Mean inverse distances in the exact ground state of masses 5, 1 and ∞ and charges −3/4, −1 and 4

In the 3D continuum (ħ = 1), three particles with masses 5, 1 and ∞ and charges −3/4, −1 and 4 have
H = p₁²/10 + p₂²/2 + 3/(4r₁₂) − 3/r₁₃ − 4/r₂₃.
E is the bottom of the spectrum, with particle 3 fixed. Bound ⟨1/r₁₂⟩ and ⟨1/r₂₃⟩ in the ground state.

Final and intermediate bounds are rounded outwards (lower ones down, upper ones up), with their coefficients rounded in the safe direction. Percentages come from the printed numbers.

1. A trial state. Any state's mean energy bounds E from above. Put r₁₂ = x + y, r₁₃ = x + z, r₂₃ = y + z, with volume r₁₂r₁₃r₂₃ dx dy dz. For the weight exp(−αx − βy − γz), let Π = αβγ. In units of 1/Π³, the overlap (the integral of 1) is 2(α + β + γ)(αβ + αγ + βγ) − 4Π, and the integral of 1/r₁₂ is 2α²β² + (α + β + γ)Π. By parts, ψ = e^(−F) has ⟨p²⟩ = ⟨∇²F⟩/2. Take ψ = exp(−9r₁₃/2 − r₂₃).
ψ² has (α, β, γ) = (9, 2, 11), Π = 198 and overlap 2·22·139 − 4·198 = 5324. 1/r₁₂ gives 2·18² + 4356 = 5004, 1/r₁₃ gives 2·99² + 4356 = 23958 and 1/r₂₃ gives 2·22² + 4356 = 5324.
Then p₁² gives (9/2)·23958 = 107811 and p₂² gives 5324. The kinetic energy is 0.1·107811 + (1/2)·5324 = 13443.1 and the net attraction is −(3/4)·5004 + 3·23958 + 4·5324 = 89417.
Multiplying the exponents by λ gives ⟨H⟩ ≤ 2.525λ² − 16.7950λ. At λ ≈ 3.326, E ≤ −16.7950²/(4·2.525) ≤ −27.927. That's below the threshold −45/2, so a ground state exists.

2. Bazley's bound. Without 3/(4r₁₂) the ground state is exp(−15r₁₃ − 4r₂₃), at −45/2 − 8 = −61/2, and the next level is 6 higher. The bare ground state has ⟨r₁₂⟩ = 3/30 + 3/8 − (3·15² + 7·15·4 + 3·4²)/(2·19³) ≤ 0.3917, so by Cauchy–Schwarz 3/(4r₁₂) is at least (3/4)/0.3917 times its projector. That lifts this one state and leaves the next level where it is.
E ≥ −61/2 + min((3/4)/0.3917, 6) ≥ −28.586.

3. Varying the repulsion. The ground state is a trial state for H + s/r₁₂, so a lower bound L on that gives s⟨1/r₁₂⟩ ≥ L + 27.927.
s = −0.75: L = −61/2 = −30.5, so ⟨1/r₁₂⟩ ≤ 3.44.
s = −0.375: L = −61/2 + min((3/8)/0.3917, 6) ≥ −29.543, so ⟨1/r₁₂⟩ ≤ 4.31.
s = 0.75: L = −61/2 + min(1.5/0.3917, 6) ≥ −26.671, so ⟨1/r₁₂⟩ ≥ 1.67.
s = 1.55: L = −61/2 + min(2.3/0.3917, 6) ≥ −24.629, so ⟨1/r₁₂⟩ ≥ 2.12.
s = 2.65: L = −61/2 + min(3.4/0.3917, 6) = −24.5, so ⟨1/r₁₂⟩ ≥ 1.29.

4. Varying particle 2's attraction. The same works for H + s/r₂₃. For 1s exponents a and b, ⟨r₁₂⟩ = 3/(2a) + 3/(2b) − (3a² + 7ab + 3b²)/(2(a + b)³).
s = −2: the exponent becomes 6 and ⟨r₁₂⟩ ≤ 0.2738; L = −45/2 − 6²/2 + min((3/4)/0.2738, 13.5) ≥ −37.761, so ⟨1/r₂₃⟩ ≤ 4.92.
s = −1: the exponent becomes 5 and ⟨r₁₂⟩ ≤ 0.3204; L = −45/2 − 5²/2 + min((3/4)/0.3204, 9.375) ≥ −32.660, so ⟨1/r₂₃⟩ ≤ 4.74.
s = 1: the exponent becomes 3 and ⟨r₁₂⟩ ≤ 0.5129; L = −45/2 − 3²/2 + min((3/4)/0.5129, 3.375) ≥ −25.538, so ⟨1/r₂₃⟩ ≥ 2.38.
s = 2: the exponent becomes 2 and ⟨r₁₂⟩ ≤ 0.7588; L = −45/2 − 2²/2 + min((3/4)/0.7588, 1.5) ≥ −23.512, so ⟨1/r₂₃⟩ ≥ 2.20.

5. The virial theorem. The kinetic energy is T = −E ≥ 27.927, and dilating the bare bound −61/2 limits the attraction to 2√((61/2)T). The repulsion is the attraction less 2T, and that limit falls for T > 61/8, so ⟨1/r₁₂⟩ ≤ 2(√((61/2)·27.927) − 27.927)/(3/4) ≤ 3.36.

Result: 2.12 ≤ ⟨1/r₁₂⟩ ≤ 3.36 and 2.38 ≤ ⟨1/r₂₃⟩ ≤ 4.74. The trial state has 3.13 and 3.33, and the widths are 39.6% and 70.9% of those, against 2.4% for the energy. A large basis gives 3.12 and 3.38 (uncertified).

Second case. Three particles with masses 5, 1 and ∞ and charges −3/2, −1 and 4 have
H = p₁²/10 + p₂²/2 + 3/(2r₁₂) − 6/r₁₃ − 4/r₂₃.

1. A trial state. Take ψ = exp(−11r₁₃/2 − r₂₃/2).
ψ² has (α, β, γ) = (11, 1, 12), Π = 132 and overlap 2·24·155 − 4·132 = 6912. 1/r₁₂ gives 2·11² + 3168 = 3410, 1/r₁₃ gives 2·132² + 3168 = 38016 and 1/r₂₃ gives 2·12² + 3168 = 3456.
Then p₁² gives (11/2)·38016 = 209088 and p₂² gives (1/2)·3456 = 1728. The kinetic energy is 0.1·209088 + (1/2)·1728 = 21772.8 and the net attraction is −(3/2)·3410 + 6·38016 + 4·3456 = 236805.
Multiplying the exponents by λ gives ⟨H⟩ ≤ 3.15λ² − 34.2599λ. At λ ≈ 5.438, E ≤ −34.2599²/(4·3.15) ≤ −93.154. That's below the threshold −90, so a ground state exists.

2. Bazley's bound. Without 3/(2r₁₂) the ground state is exp(−30r₁₃ − 4r₂₃), at −90 − 8 = −98, and the next level is 6 higher. The bare ground state has ⟨r₁₂⟩ = 3/60 + 3/8 − (3·30² + 7·30·4 + 3·4²)/(2·34³) ≤ 0.3794, so by Cauchy–Schwarz 3/(2r₁₂) is at least (3/2)/0.3794 times its projector.
E ≥ −98 + min((3/2)/0.3794, 6) ≥ −94.047.

3. Varying the repulsion. The ground state is a trial state for H + s/r₁₂, so a lower bound L on that gives s⟨1/r₁₂⟩ ≥ L + 93.154.
s = −1.5: L = −98, so ⟨1/r₁₂⟩ ≤ 3.24.
s = −0.75: L = −98 + min((3/4)/0.3794, 6) ≥ −96.024, so ⟨1/r₁₂⟩ ≤ 3.83.
s = 0.4: L = −98 + min(1.9/0.3794, 6) ≥ −92.993, so ⟨1/r₁₂⟩ ≥ 0.402.
s = 0.7: L = −98 + min(2.2/0.3794, 6) ≥ −92.202, so ⟨1/r₁₂⟩ ≥ 1.36.
s = 1.8: L = −98 + min(3.3/0.3794, 6) = −92, so ⟨1/r₁₂⟩ ≥ 0.641.

4. Varying particle 2's attraction. The same works for H + s/r₂₃.
s = −3: the exponent becomes 7 and ⟨r₁₂⟩ ≤ 0.2217; L = −90 − 7²/2 + min((3/2)/0.2217, 18.375) ≥ −107.735, so ⟨1/r₂₃⟩ ≤ 4.87.
s = −1: the exponent becomes 5 and ⟨r₁₂⟩ ≤ 0.3054; L = −90 − 5²/2 + min((3/2)/0.3054, 9.375) ≥ −97.589, so ⟨1/r₂₃⟩ ≤ 4.44.
s = 1: the exponent becomes 3 and ⟨r₁₂⟩ ≤ 0.5033; L = −90 − 3²/2 + min((3/2)/0.5033, 3.375) ≥ −91.520, so ⟨1/r₂₃⟩ ≥ 1.63.

5. The virial theorem. The kinetic energy is T = −E ≥ 93.154, and dilating the bare bound −98 limits the attraction to 2√(98T). The repulsion is the attraction less 2T, and that limit falls for T > 49/2, so ⟨1/r₁₂⟩ ≤ 2(√(98·93.154) − 93.154)/(3/2) ≤ 3.19.

Result: 1.36 ≤ ⟨1/r₁₂⟩ ≤ 3.19 and 1.63 ≤ ⟨1/r₂₃⟩ ≤ 4.44. The trial state has 2.68 and 2.72, and the widths are 68.3% and 103% of those, against 0.96% for the energy. A large basis gives 2.52 and 2.56 (uncertified).

Third case. Three particles with masses 5, 1 and ∞ and charges −2, −1 and 4 have
H = p₁²/10 + p₂²/2 + 2/r₁₂ − 8/r₁₃ − 4/r₂₃.

1. A trial state. Take ψ = exp(−17r₁₃/2 − r₂₃/2).
ψ² has (α, β, γ) = (17, 1, 18), Π = 306 and overlap 2·36·341 − 4·306 = 23328. 1/r₁₂ gives 2·17² + 11016 = 11594, 1/r₁₃ gives 2·306² + 11016 = 198288 and 1/r₂₃ gives 2·18² + 11016 = 11664.
Then p₁² gives (17/2)·198288 = 1685448 and p₂² gives (1/2)·11664 = 5832. The kinetic energy is 0.1·1685448 + (1/2)·5832 = 171460.8 and the net attraction is −2·11594 + 8·198288 + 4·11664 = 1609772.
Multiplying the exponents by λ gives ⟨H⟩ ≤ 7.35λ² − 69.00600λ. At λ ≈ 4.694, E ≤ −69.00600²/(4·7.35) ≤ −161.966. That's below the threshold −160, so a ground state exists.

2. Bazley's bound. Without 2/r₁₂ the ground state is exp(−40r₁₃ − 4r₂₃), at −160 − 8 = −168, and the next level is 6 higher. The bare ground state has ⟨r₁₂⟩ = 3/80 + 3/8 − (3·40² + 7·40·4 + 3·4²)/(2·44³) ≤ 0.3775, so by Cauchy–Schwarz 2/r₁₂ is at least 2/0.3775 times its projector.
E ≥ −168 + min(2/0.3775, 6) = −24568/151 ≥ −162.702.

3. Varying the repulsion. The ground state is a trial state for H + s/r₁₂, so a lower bound L on that gives s⟨1/r₁₂⟩ ≥ L + 161.966.
s = −2: L = −168, so ⟨1/r₁₂⟩ ≤ 3.02.
s = −1: L = −168 + min(1/0.3775, 6) ≥ −165.351, so ⟨1/r₁₂⟩ ≤ 3.39.
s = 0.1: L = −168 + min(2.1/0.3775, 6) ≥ −162.438, so ⟨1/r₁₂⟩ ≥ −4.72.
s = 0.2: L = −168 + min(2.2/0.3775, 6) ≥ −162.173, so ⟨1/r₁₂⟩ ≥ −1.04.
s = 1.3: L = −168 + min(3.3/0.3775, 6) = −162, so ⟨1/r₁₂⟩ ≥ −0.0262.

4. Varying particle 2's attraction. The same works for H + s/r₂₃.
s = −2: the exponent becomes 6 and ⟨r₁₂⟩ ≤ 0.2537; L = −160 − 6²/2 + min(2/0.2537, 13.5) ≥ −170.117, so ⟨1/r₂₃⟩ ≤ 4.08.
s = −1: the exponent becomes 5 and ⟨r₁₂⟩ ≤ 0.3031; L = −160 − 5²/2 + min(2/0.3031, 9.375) ≥ −165.902, so ⟨1/r₂₃⟩ ≤ 3.94.
s = 1: the exponent becomes 3 and ⟨r₁₂⟩ ≤ 0.5019; L = −160 − 3²/2 + min(2/0.5019, 3.375) = −161.125, so ⟨1/r₂₃⟩ ≥ 0.841.

5. The virial theorem. The kinetic energy is T = −E ≥ 161.966, and dilating the bare bound −168 limits the attraction to 2√(168T). The repulsion is the attraction less 2T, and that limit falls for T > 42, so ⟨1/r₁₂⟩ ≤ 2(√(168·161.966) − 161.966)/2 ≤ 2.99.

Result: 0 ≤ ⟨1/r₁₂⟩ ≤ 2.99 and 0.841 ≤ ⟨1/r₂₃⟩ ≤ 3.94, where the 0 is the trivial bound from 1/r₁₂ > 0, as step 3 gives nothing positive. The trial state has 2.33 and 2.35, and the widths are 128% and 132% of those, against 0.45% for the energy. A large basis gives 2.02 and 2.03 (uncertified).